CH₃ torsion in nitromethane: the A–E splitting

The CH₃ group of nitromethane (SMILES C[N+](=O)[O-]) turns about its C–N bond. In cm⁻¹, on 2π-periodic functions,

H = −5.57 d²/dφ² + V, V = 5.6(1 − cos 6φ)/2.

V was fitted to MP2/def2-TZVPP energies along a relaxed scan, and F = 5.57 comes from the reduced moment of inertia; the rounded numbers define H.

H mixes the waves exp(imφ) only within a class of m modulo 6. Let E_A and E_E be the lowest levels for m ≡ 0 and m ≡ 1, and bound δ = E_E − E_A. All claims are about this model, not about experiment.

Bounds, including derived ones, are rounded outwards (lower ones down, upper ones up). Widths and ratios come from the printed numbers.

With c = cos 6φ, V = 2.8 − 2.8c ≥ 0. The positive function exp(bc) has local energy Hψ/ψ = V + 200.52(bc − b²(1 − c²)). At b = 0.01395 that is 2.760978 − 0.002746c + 0.03902169c², least at c = 0.035, so by Barta's inequality both levels are at least 2.7609.

In plane waves the diagonal is 5.57m² + 2.8, and m is coupled to m ± 6 by −1.4. For E_E keep the 3 waves m = −5, 1, 7, whose diagonal entries are 142.05, 8.37, 275.73. The lowest eigenvector of this block is about (0.010, 1.000, 0.005), and gives E_E ≤ 8.348011.

Since V ≥ 0 and E_E ≤ 8.4, on the omitted waves H − E_E is at least the diagonal matrix 5.57m² − 8.4, which is 665.57 at m = −11 and 932.93 at m = 13, and larger beyond. Eliminating them (a Schur complement) therefore takes at most Σₘ H_am H_mb/(5.57m² − 8.4) from the block, as a matrix in a and b. The corners lose 1.4²/665.57 = 0.0029448 at m = −5 and 1.4²/932.93 = 0.0021009 at m = 7. With 8.348009 subtracted from its diagonal, the lowered block has the positive pivots 133.7, 0.007331, 0.030. So E_E ≥ 8.348009.

Keeping more waves of least |m| in each class gives:

waves | E_A | E_E | δ | width/final δ | time
1 | [2.780, 2.801] | [8.347, 8.371] | [5.546, 5.591] | 0.0081 | 2 ms
3 | [2.780452, 2.780453] | [8.348009, 8.348011] | [5.567556, 5.567559] | 5.4×10⁻⁷ | 7 ms
5 | [2.780452, 2.780453] | [8.348009, 8.348010] | [5.567556, 5.567558] | 3.6×10⁻⁷ | 20 ms

Barta's bound misses E_A by 0.020, or 0.0036 times δ, and the Schur bound overtakes it with 1 wave. The two levels' brackets separate with 1 wave. For nitromethane the splitting is 166.91 to 166.92 GHz, 1.00 of the free rotor's value 5.57 cm⁻¹.

Changing one thing at a time:

change | waves | E_A | δ | lower end/5.567556
CD₃ (F = 3.01) | 5 | [2.7638, 2.7639] | [3.005, 3.006] | 0.540
CT₃ (F = 2.16) | 5 | [2.7496, 2.7497] | [2.153, 2.154] | 0.387
coefficient 5.6 lowered to 4.8 | 5 | [2.3856, 2.3857] | [5.568, 5.569] | 1.00
coefficient 5.6 raised to 6.4 | 5 | [3.1744, 3.1745] | [5.566, 5.567] | 1.00

Second-order perturbation theory in the coupling 1.4 gives 5.57 − (1.4²/5.57)(1/24 + 1/48 − 2/36) = 5.5675564, which is not excluded.

Gaps and ratios use the printed bounds unless stated. Intermediate decimals and uncertified values are each rounded from full precision. The final splitting is the row with 5 waves.